The total spin of the ground state of a Heisenberg magnet on a cube

Site i has spin sᵢ and spin vector Sᵢ (ħ = 1). How large can the total spin of a ground state be, and how much does a larger spin cost?
  (a) H = S₁·S₂ + S₁·S₄ + S₁·S₅ + S₂·S₃ + S₂·S₆ + S₃·S₄ + S₃·S₇ + S₄·S₈ + S₅·S₆ + S₅·S₈ + S₆·S₇ + S₇·S₈, with all spins 1/2
  (b) H = S₁·S₂ + S₁·S₄ + S₁·S₅ + S₂·S₃ + S₂·S₆ + S₃·S₄ + S₃·S₇ + S₄·S₈ + S₅·S₆ + S₅·S₈ + S₆·S₇ + S₇·S₈, with all spins 1
  (c) H = S₁·S₂ + 2S₁·S₄ + S₁·S₅ + 2S₂·S₃ + S₂·S₆ + 2S₃·S₄ + 2S₃·S₇ + 2S₄·S₈ + S₅·S₆ + 2S₅·S₈ + 2S₆·S₇ + 2S₇·S₈, with all spins 1/2

Bounds are rounded outwards (lower ones down, upper ones up). Percentages come from the rounded numbers as printed.

(a) First take the state with
  S₁ + S₃ + S₆ + S₈ (spin 2) and S₂ + S₄ + S₅ + S₇ (spin 2) coupled to spin 0, with scalar product −6
In a group of sites at its largest spin p, Sᵢ acts as sᵢ/p times the group's spin, and an inner bond gives sᵢsⱼ. This gives ⟨H⟩ = −3/8 − 3/8 − 3/8 − 3/8 − 3/8 − 3/8 − 3/8 − 3/8 − 3/8 − 3/8 − 3/8 − 3/8 = −9/2 = −4.5.

Two groups of sites whose spins add up to p and q have, at total spin S, a scalar product of at least [S(S+1) − p(p+1) − q(q+1)]/2. When a block's field μ equals one of its allowed values of S, S(S+1)/2 − μS is least there. A multiplet of spin 2 or more has a member with Σᵢ Sᵢᶻ ≥ 2. On it, write H as the sum of the left sides in
  (1/2)[(S₁ + S₃)·(S₂ + S₄) − (S₁ + S₂ + S₃ + S₄)ᶻ] ≥ (1/2)[(2 − 2·2)/2 − 1] = −1
  (1/2)[(S₁ + S₆)·(S₂ + S₅) − (S₁ + S₂ + S₅ + S₆)ᶻ] ≥ −1
  (1/2)[(S₁ + S₈)·(S₄ + S₅) − (S₁ + S₄ + S₅ + S₈)ᶻ] ≥ −1
  (1/2)[(S₂ + S₇)·(S₃ + S₆) − (S₂ + S₃ + S₆ + S₇)ᶻ] ≥ −1
  (1/2)[(S₃ + S₈)·(S₄ + S₇) − (S₃ + S₄ + S₇ + S₈)ᶻ] ≥ −1
  (1/2)[(S₅ + S₇)·(S₆ + S₈) − (S₅ + S₆ + S₇ + S₈)ᶻ] ≥ −1
  (3/2)Σᵢ Sᵢᶻ ≥ 3
The shared terms add up: 1/2 + 1/2 = 1 for S₁·S₂, S₁·S₄, S₂·S₃, S₃·S₄, S₁·S₅, S₂·S₆, S₅·S₆, S₄·S₈, S₅·S₈, S₃·S₇, S₆·S₇, S₇·S₈; −1/2 − 1/2 − 1/2 + 3/2 = 0 for S₁ᶻ, S₃ᶻ, S₂ᶻ, S₄ᶻ, S₆ᶻ, S₅ᶻ, S₈ᶻ, S₇ᶻ. So its energy is at least −3.

Every ground state therefore has spin at most 1, and reaching spin 2 costs at least −3 + 9/2 = 3/2 = 1.5. Numerically (uncertified) the two energies are −4.820 and −2.414, so that is 62% of the true cost.

(b) First take the state with
  S₂ + S₄ + S₅ + S₇ (spin 4) and S₁ + S₃ + S₆ + S₈ (spin 4) coupled to spin 0, with scalar product −20
This gives ⟨H⟩ = −5/4 − 5/4 − 5/4 − 5/4 − 5/4 − 5/4 − 5/4 − 5/4 − 5/4 − 5/4 − 5/4 − 5/4 = −15.

A multiplet of spin 3 or more has a member with Σᵢ Sᵢᶻ ≥ 3. On it, write H as the sum of the left sides in
  (1/2)[(S₁ + S₃)·(S₂ + S₄) − 2(S₁ + S₂ + S₃ + S₄)ᶻ] ≥ (1/2)[(6 − 2·6)/2 − 4] = −7/2
  (1/2)[(S₁ + S₆)·(S₂ + S₅) − 2(S₁ + S₂ + S₅ + S₆)ᶻ] ≥ −7/2
  (1/2)[(S₁ + S₈)·(S₄ + S₅) − 2(S₁ + S₄ + S₅ + S₈)ᶻ] ≥ −7/2
  (1/2)[(S₂ + S₇)·(S₃ + S₆) − 2(S₂ + S₃ + S₆ + S₇)ᶻ] ≥ −7/2
  (1/2)[(S₃ + S₈)·(S₄ + S₇) − 2(S₃ + S₄ + S₇ + S₈)ᶻ] ≥ −7/2
  (1/2)[(S₅ + S₇)·(S₆ + S₈) − 2(S₅ + S₆ + S₇ + S₈)ᶻ] ≥ −7/2
  3Σᵢ Sᵢᶻ ≥ 9
Here 1/2 + 1/2 = 1 for S₁·S₂, S₁·S₄, S₂·S₃, S₃·S₄, S₁·S₅, S₂·S₆, S₅·S₆, S₄·S₈, S₅·S₈, S₃·S₇, S₆·S₇, S₇·S₈; −(1/2)·2 − (1/2)·2 − (1/2)·2 + 3 = 0 for S₁ᶻ, S₃ᶻ, S₂ᶻ, S₄ᶻ, S₆ᶻ, S₅ᶻ, S₈ᶻ, S₇ᶻ. So its energy is at least −12.

Every ground state therefore has spin at most 2, and reaching spin 3 costs at least −12 + 15 = 3. Numerically the two energies are −15.578 and −10.899, so that is 64% of the true cost.

(c) First take −2a + 3b + 2c + 2d, where a = (1,2)(3,4)(5,8)(6,7), b = (1,4)(2,3)(5,8)(6,7), c = (1,2)(3,7)(4,8)(5,6), d = (1,4)(2,6)(3,5)(7,8) are products of singlets (↑↓ − ↓↑)/√2. Between two of them, Sᵢ·Sⱼ is −3/4 or 3/4 times the overlap if their bonds link i to j in an odd or even number of steps, and otherwise 0. So
  ⟨a|H|a⟩ = (3/4)(−1 − 2 − 2 − 2) = −21/4
  ⟨a|b⟩ = −1/2, ⟨a|H|b⟩ = (−3/8)(−1 − 2 − 2 − 2 − 2 − 2) = 33/8
  ⟨a|c⟩ = −1/4, ⟨a|H|c⟩ = (−3/16)(−1 − 2 − 2 − 2 − 1 − 2 − 2 − 2) = 21/8
  ⟨a|d⟩ = −1/8, ⟨a|H|d⟩ = (−3/32)(−1 − 2 − 1 − 2 − 1 − 2 − 2 − 2 − 1 − 2 − 2 − 2) = 15/8
  ⟨b|H|b⟩ = (3/4)(−2 − 2 − 2 − 2) = −6
  ⟨b|c⟩ = 1/8, ⟨b|H|c⟩ = (3/32)(−1 − 2 − 1 − 2 − 1 − 2 − 2 − 2 − 1 − 2 − 2 − 2) = −15/8
  ⟨b|d⟩ = 1/4, ⟨b|H|d⟩ = (3/16)(−2 − 2 − 1 − 2 − 1 − 2 − 2 − 2) = −21/8
  ⟨c|H|c⟩ = (3/4)(−1 − 2 − 2 − 1) = −9/2
  ⟨c|d⟩ = 1/8, ⟨c|H|d⟩ = (3/32)(−1 − 2 − 1 − 2 − 1 − 2 − 2 − 2 − 1 − 2 − 2 − 2) = −15/8
  ⟨d|H|d⟩ = (3/4)(−2 − 1 − 2) = −15/4
and ⟨H⟩ = [4·(−21/4) − 12·(33/8) − 8·(21/8) − 8·(15/8) + 9·(−6) + 12·(−15/8) + 12·(−21/8) + 4·(−9/2) + 8·(−15/8) + 4·(−15/4)]/[4 − 12·(−1/2) − 8·(−1/4) − 8·(−1/8) + 9 + 12·(1/8) + 12·(1/4) + 4 + 8·(1/8) + 4] = −525/71 ≤ −7.3943.

A multiplet of spin 2 or more has a member with Σᵢ Sᵢᶻ ≥ 2. On it, write H as the sum of the left sides in
  2[S₁·S₄ − (S₁ + S₄)ᶻ] ≥ 2[(2 − 2·(3/4))/2 − 1] = −3/2
  2[S₂·S₃ − (S₂ + S₃)ᶻ] ≥ −3/2
  2[S₅·S₈ − (S₅ + S₈)ᶻ] ≥ −3/2
  2[S₆·S₇ − (S₆ + S₇)ᶻ] ≥ −3/2
  (S₁ + S₆)·(S₂ + S₅) − 2(S₁ + S₂ + S₅ + S₆)ᶻ ≥ (6 − 2·2)/2 − 4 = −3
  2[(S₃ + S₈)·(S₄ + S₇) − (S₃ + S₄ + S₇ + S₈)ᶻ] ≥ 2[(2 − 2·2)/2 − 1] = −4
  4Σᵢ Sᵢᶻ ≥ 8
Here −2 − 1·2 + 4 = 0 for S₁ᶻ, S₂ᶻ, S₅ᶻ, S₆ᶻ; −2 − 2 + 4 = 0 for S₄ᶻ, S₃ᶻ, S₈ᶻ, S₇ᶻ. So its energy is at least −5.

Every ground state therefore has spin at most 1, and reaching spin 2 costs at least −5 + 525/71 = 170/71 ≥ 2.3943. Numerically the two energies are −8.135 and −4.363, so that is 63% of the true cost.